A sum of squares for a compass model in a field on an infinite chain of period three

Each site has a spin ½ with Pauli matrices X, Y, Z, and a string is a product of these. H is the sum of h over all shifts of the site numbers by multiples of 3. Enclose the ground-state energy per cell, e₀, for
  (a) h = Y₁Y₂ + 4Z₂Z₃ + X₃X₄ − 2Z₁ − Z₂ − 2Z₃
  (b) h = −3Z₁Z₂ − 3Y₂Y₃ + X₃X₄ − 2X₁ − X₂ − 2X₃
  (c) h = −X₁X₂ − Z₂Z₃ − Y₃Y₄ − Z₁ − Z₂ − Z₃

Bounds are rounded outwards (lower ones down, upper ones up). Unless stated otherwise, percentages come from the rounded numbers as printed.

(a) Giving each term its own lowest eigenvalue, e₀ ≥ −11. The aim is to write the energy as a constant plus squares A†A, whose means cannot be negative. H is unchanged by shifts. Average the ground state over them, and write ≃ between operators that then have equal means. In A†A, two strings with real coefficients leave a cross term only if they commute, and a relative factor i reverses that. Take
  A₁ = 10X₃X₄ + 10iX₃Y₄ + iY₁X₂Z₃ + 2iX₃Z₄Y₅
    A₁†A₁ = 205 − 200Z₄ + 20Y₁X₂Y₃X₄ + 40Y₄Y₅ ≃ 205 − 200Z₁ + 20Y₁X₂Y₃X₄ + 40Y₁Y₂
  A₂ = 2 − 4Z₂ − 6Z₃ + iY₁X₂ − iY₃X₄
    A₂†A₂ = 58 − 16Z₂ − 24Z₃ + 48Z₂Z₃ + 8Y₁Y₂ + 12X₃X₄ − 2Y₁X₂Y₃X₄
Let W = A₁†A₁ + 10A₂†A₂, and compare it with the energy term by term:
operator | coefficient in W | in 120h
Y₁Y₂ | 40 + 10·8 = 120 | 120
Z₂Z₃ | 10·48 = 480 | 480
X₃X₄ | 10·12 = 120 | 120
Z₁ | −200 | −240
Z₂ | 10·(−16) = −160 | −120
Z₃ | 10·(−24) = −240 | −240
Y₁X₂Y₃X₄ | 20 + 10·(−2) = 0 | 0
1 | 205 + 10·58 = 785 | 0
So 120h ≃ W − 785 − 40Z₁ + 40Z₂. As ⟨W⟩ ≥ 0 and no string's mean exceeds 1 in size, e₀ ≥ (−785 − 40 − 40)/120 = −173/24 ≥ −7.2084.

For an upper bound, take the state (unnormalized, with Z = 1 on ↑), repeated every three sites:
  7|↑↓↑⟩ − |↓↑↑⟩ on sites 1, 2 and 3, with ⟨X₁⟩ = ⟨X₃⟩ = 0, ⟨Z₁⟩ = 24/25, ⟨Z₂⟩ = ⟨Z₂Z₃⟩ = −24/25, ⟨Z₃⟩ = 1, ⟨Y₁Y₂⟩ = −7/25
A term's mean is the product of its parts' means in the blocks. This gives ⟨h⟩ = −7/25 + 4·(−24/25) − 2·(24/25) + 24/25 − 2 = −7.08.

Hence −7.2084 ≤ e₀ ≤ −7.08, a gap of 1.8% of the trial energy's depth below the spectrum's mean (at 0). A ring of 12 sites gives −7.162 (uncertified). Of the unrounded lower bound's slack in that ring, in shares rounded to add up, the squares in turn hold 42%, 24%, and the leftover terms 34%.

(b) Term by term, e₀ ≥ −12. Average as before. Take
  A₁ = 5 + 2X₃X₄ − 6X₃ − 3X₄ + 3iZ₂Y₃ − iZ₁X₂Y₃
    A₁†A₁ = 84 + 56X₃X₄ − 72X₃ − 54X₄ − 12Z₂Z₃X₄ + 4Z₁X₂Z₃X₄ + 36Z₂Z₃ − 12Z₁X₂Z₃ ≃ 84 + 56X₃X₄ − 72X₃ − 54X₁ − 12Z₂Z₃X₄ + 4Z₁X₂Z₃X₄ + 36Z₂Z₃ − 12Z₁X₂Z₃
  A₂ = 8 − Z₁Z₂ − 9Y₂Y₃ − 3X₂ − 3iY₁Z₂ − 6iY₂Z₃ + 2iY₂Z₃X₄
    A₂†A₂ = 204 − 16Z₁Z₂ − 144Y₂Y₃ − 48X₂ + 6X₁ + 12Z₁X₂Z₃ − 4Z₁X₂Z₃X₄ − 54Y₁X₂Y₃ − 108X₃ + 36X₃X₄ + 18Y₁Y₂ − 36Z₂Z₃ + 12Z₂Z₃X₄ − 24X₄ ≃ 204 − 16Z₁Z₂ − 144Y₂Y₃ − 48X₂ − 18X₁ + 12Z₁X₂Z₃ − 4Z₁X₂Z₃X₄ − 54Y₁X₂Y₃ − 108X₃ + 36X₃X₄ + 18Y₁Y₂ − 36Z₂Z₃ + 12Z₂Z₃X₄
  A₃ = 6Z₁ − 7Z₂ − 3iY₁ + iY₂ − 3iX₂Y₃
    A₃†A₃ = 104 − 84Z₁Z₂ − 36X₁ − 14X₂ − 42Y₂Y₃ − 6Y₁Y₂ + 18Y₁X₂Y₃
Let W = A₁†A₁ + A₂†A₂ + 3A₃†A₃:
operator | in W | in 90h
Z₁Z₂ | −16 + 3·(−84) = −268 | −270
Y₂Y₃ | −144 + 3·(−42) = −270 | −270
X₃X₄ | 56 + 36 = 92 | 90
X₁ | −54 − 18 + 3·(−36) = −180 | −180
X₂ | −48 + 3·(−14) = −90 | −90
X₃ | −72 − 108 = −180 | −180
Z₂Z₃X₄ | −12 + 12 = 0 | 0
Z₁X₂Z₃X₄ | 4 − 4 = 0 | 0
Z₂Z₃ | 36 − 36 = 0 | 0
Z₁X₂Z₃ | −12 + 12 = 0 | 0
Y₁X₂Y₃ | −54 + 3·18 = 0 | 0
Y₁Y₂ | 18 + 3·(−6) = 0 | 0
1 | 84 + 204 + 3·104 = 600 | 0
So 90h ≃ W − 600 − 2Z₁Z₂ − 2X₃X₄. Thus e₀ ≥ (−600 − 2 − 2)/90 = −302/45 ≥ −6.7112.

For an upper bound, take the state, repeated every three sites:
  4|↑↑↑⟩ + 6|↑↑↓⟩ + 3|↑↓↑⟩ + |↓↑↑⟩ + 3|↓↑↓⟩ + 5|↓↓↑⟩ + 2|↓↓↓⟩ on sites 1, 2 and 3, with ⟨X₁⟩ = ⟨X₃⟩ = 37/50, ⟨X₂⟩ = 23/50, ⟨Z₁Z₂⟩ = ⟨Y₂Y₃⟩ = 31/50
This gives ⟨h⟩ = −3·(31/50) − 3·(31/50) + (37/50)·(37/50) − 2·(37/50) − 23/50 − 2·(37/50) = −6.5924.

Hence −6.7112 ≤ e₀ ≤ −6.5924, a gap of 1.8% of the trial energy's depth below the spectrum's mean (at 0). A ring of 12 sites gives −6.627. The squares hold 19%, 19%, 39%, and the leftover terms 23%.

(c) Term by term, e₀ ≥ −6. Average as before. Take
  A₁ = 8 − 2Z₂Z₃ − Y₃Y₄ − 6Z₂ + 3iX₁Y₂
    A₁†A₁ = 114 − 32Z₂Z₃ − 16Y₃Y₄ − 96Z₂ + 24Z₃ − 12X₁X₂Z₃ + 12Z₂Y₃Y₄ − 36X₁X₂
  A₂ = 8 − X₁X₂ − 2Z₂Z₃ − 6Z₃ − 3iX₃Y₄
    A₂†A₂ = 114 − 16X₁X₂ − 32Z₂Z₃ − 96Z₃ + 12X₁X₂Z₃ + 24Z₂ − 12Z₂Y₃Y₄ − 36Y₃Y₄
  A₃ = 2Y₃ − 5Y₄ + 5iX₄ − 2iZ₄X₅
    A₃†A₃ = 58 − 20Y₃Y₄ − 50Z₄ − 20X₄X₅ ≃ 58 − 20Y₃Y₄ − 50Z₁ − 20X₁X₂
Let W = A₁†A₁ + A₂†A₂ + A₃†A₃:
operator | in W | in 72h
X₁X₂ | −36 − 16 − 20 = −72 | −72
Z₂Z₃ | −32 − 32 = −64 | −72
Y₃Y₄ | −16 − 36 − 20 = −72 | −72
Z₁ | −50 | −72
Z₂ | −96 + 24 = −72 | −72
Z₃ | 24 − 96 = −72 | −72
X₁X₂Z₃ | −12 + 12 = 0 | 0
Z₂Y₃Y₄ | 12 − 12 = 0 | 0
1 | 114 + 114 + 58 = 286 | 0
So 72h ≃ W − 286 − 8Z₂Z₃ − 22Z₁. Thus e₀ ≥ (−286 − 8 − 22)/72 = −79/18 ≥ −4.3889.

For an upper bound, start from the state with Z₁ = Z₂ = Z₃ = 1, repeated every three sites. With c = cos θ and s = sin θ, U = exp(iθG/2) has U†PU = cP + i·sPG if P anticommutes with G. Apply U, with all its repeats, in turn for
  G = X₁Y₂, c₁ = 24/25, s₁ = −7/25
  G = Y₃X₄, c₂ = 24/25, s₂ = 7/25
Only products of the fixed strings have nonzero means in the starting state, so ⟨X₁X₂⟩ = −s₁ = 7/25, ⟨Z₂Z₃⟩ = ⟨Z₁⟩ = c₁c₂ = 576/625, ⟨Y₃Y₄⟩ = c₁s₂ = 168/625, ⟨Z₂⟩ = c₁ = 24/25, ⟨Z₃⟩ = c₂ = 24/25. This gives ⟨h⟩ = −7/25 − 576/625 − 168/625 − 576/625 − 24/25 − 24/25 = −4.312.

Hence −4.3889 ≤ e₀ ≤ −4.312, a gap of 1.8% of the trial energy's depth below the spectrum's mean (at 0). A ring of 12 sites gives −4.320. The squares hold 13%, 13%, 14%, and the leftover terms 60%.